Entropy of a five-state model with exclusions on the square lattice

Each site of the infinite square lattice is in one of the states a, b, c, d, e. Nearest neighbours may not form the pairs be, cd, ce or dd, in either order. All allowed configurations have weight 1. Bound κ = lim Z^(1/N), where Z sums these weights on a rectangle of N sites with free boundaries. The entropy per site is ln κ.

Bounds are rounded outwards (lower ones down, upper ones up), and the gaps between them come from the printed numbers.

Let λₙ and μₙ be the growth factors of Z per row on an open strip and on a cylinder, with rows of n sites. Building Z column by column instead uses a matrix S that is symmetric, because the weights are mirror symmetric. Rayleigh's principle for S, with half of a strip as trial vector, gives κ^(n−m) ≥ λₙ/λₘ for odd m < n, and tr Sⁿ gives κⁿ ≤ μₙ for even n (Calkin–Wilf).

Each growth factor is the top eigenvalue of a transfer matrix T. Rows equivalent under spatial symmetry form one class. Entry (i, j) sums the weights of all rows of class j that can follow one of class i. Rows that are forbidden, or that nothing can follow, are left out.

Strip of 1, on a, b, c, d, e: T = [1 1 1 1 1; 1 1 1 1 0; 1 1 1 0 0; 1 1 0 0 1; 1 0 0 1 1] maps (57, 48, 38, 37, 34) to (214, 180, 143, 139, 128), so 180/48 ≤ λ₁ ≤ 128/34. Numerically, λ₁ ≈ 3.7563.
Strip of 2, on aa, ab, ac, ad, ae, bb, bc, bd, cc, de, ee: T = [1 2 2 2 2 1 2 2 1 2 1; 1 2 2 2 1 1 2 2 1 1 0; 1 2 2 1 1 1 2 1 1 0 0; 1 2 1 1 2 1 1 1 0 1 1; 1 1 1 2 2 0 0 1 0 2 1; 1 2 2 2 0 1 2 2 1 0 0; 1 2 2 1 0 1 2 1 1 0 0; 1 2 1 1 1 1 1 1 0 1 0; 1 2 2 0 0 1 2 0 1 0 0; 1 1 0 1 2 0 0 1 0 1 1; 1 0 0 2 2 0 0 0 0 2 1] maps (58, 51, 43, 40, 34, 46, 40, 35, 34, 25, 23) to (697, 615, 515, 480, 408, 556, 481, 423, 406, 300, 279), so 406/34 ≤ λ₂ ≤ 279/23. Numerically, λ₂ ≈ 12.027. Closing it changes nothing, so μ₂ = λ₂.
Cylinder of 3, on aaa, aab, aac, aad, aae, abb, abc, abd, acc, ade, aee, bbb, bbc, bbd, bcc, ccc, dee, eee: T = [1 3 3 3 3 3 6 6 3 6 3 1 3 3 3 1 3 1; 1 3 3 3 2 3 6 6 3 4 1 1 3 3 3 1 1 0; 1 3 3 2 2 3 6 4 3 2 1 1 3 2 3 1 0 0; 1 3 2 2 3 3 4 4 1 4 3 1 2 2 1 0 2 1; 1 2 2 3 3 1 2 4 1 6 3 0 0 1 0 0 3 1; 1 3 3 3 1 3 6 6 3 2 0 1 3 3 3 1 0 0; 1 3 3 2 1 3 6 4 3 1 0 1 3 2 3 1 0 0; 1 3 2 2 2 3 4 4 1 3 1 1 2 2 1 0 1 0; 1 3 3 1 1 3 6 2 3 0 0 1 3 1 3 1 0 0; 1 2 1 2 3 1 1 3 0 4 3 0 0 1 0 0 2 1; 1 1 1 3 3 0 0 2 0 6 3 0 0 0 0 0 3 1; 1 3 3 3 0 3 6 6 3 0 0 1 3 3 3 1 0 0; 1 3 3 2 0 3 6 4 3 0 0 1 3 2 3 1 0 0; 1 3 2 2 1 3 4 4 1 2 0 1 2 2 1 0 0 0; 1 3 3 1 0 3 6 2 3 0 0 1 3 1 3 1 0 0; 1 3 3 0 0 3 6 0 3 0 0 1 3 0 3 1 0 0; 1 1 0 2 3 0 0 2 0 4 3 0 0 0 0 0 2 1; 1 0 0 3 3 0 0 0 0 6 3 0 0 0 0 0 3 1] maps (57, 52, 46, 41, 31, 49, 44, 37, 39, 23, 20, 47, 43, 34, 38, 34, 16, 15) to (2004, 1840, 1629, 1428, 1088, 1727, 1555, 1303, 1383, 819, 706, 1650, 1501, 1213, 1352, 1203, 557, 534), so 557/16 ≤ μ₃ ≤ 1213/34. Numerically, μ₃ ≈ 35.286.

Each eigenvalue lies between a Rayleigh quotient and the largest ratio (Tv)ᵢ/vᵢ of a positive vector (Collatz–Wielandt), and what follows uses those enclosures unrounded, or the exact values. The table takes the best m, and gives the least gap so far in ln κ over the entropy, Δ ≈ 1.19 per site. The time at n = 5 includes finding μ₅.
n | m | κ ≥ | κ ≤ | gap/Δ | time
2 | 1 | 3.2017 | 3.4680 | 6.7% | <0.01 s
3 | 1 | 3.2312 | – | 5.9% | <0.01 s
4 | 3 | 3.2668 | 3.2810 | 0.36% | 0.01 s
5 | 3 | 3.2686 | – | 0.32% | 0.06 s
6 | 5 | 3.2719 | 3.2736 | 0.044% | 0.6 s
7 | 5 | 3.2722 | – | 0.036% | 0.5 s
8 | 7 | 3.272773 | 3.272998 | 0.0058% | 16 s

The trial vector may also weight the states a, b, c, d, e along each side of the strip: (7, 7, 6, 5, 4) lifts √(λ₃/λ₁) from 3.23121 to 3.27211, and (7, 7, 6, 5, 4) lifts √(λ₅/λ₃) from 3.268699 to 3.272919.

Altogether 3.272919 ≤ κ ≤ 3.272998, so 1.185682 ≤ ln κ ≤ 1.185707. With activities exp(∓0.02) for state a, μ₈ gives κ ≤ 3.248513 and κ ≤ 3.297985. By convexity, with κ ≥ 3.272919, its share ρ of the sites obeys 0.3742 ≤ ρ ≤ 0.3815.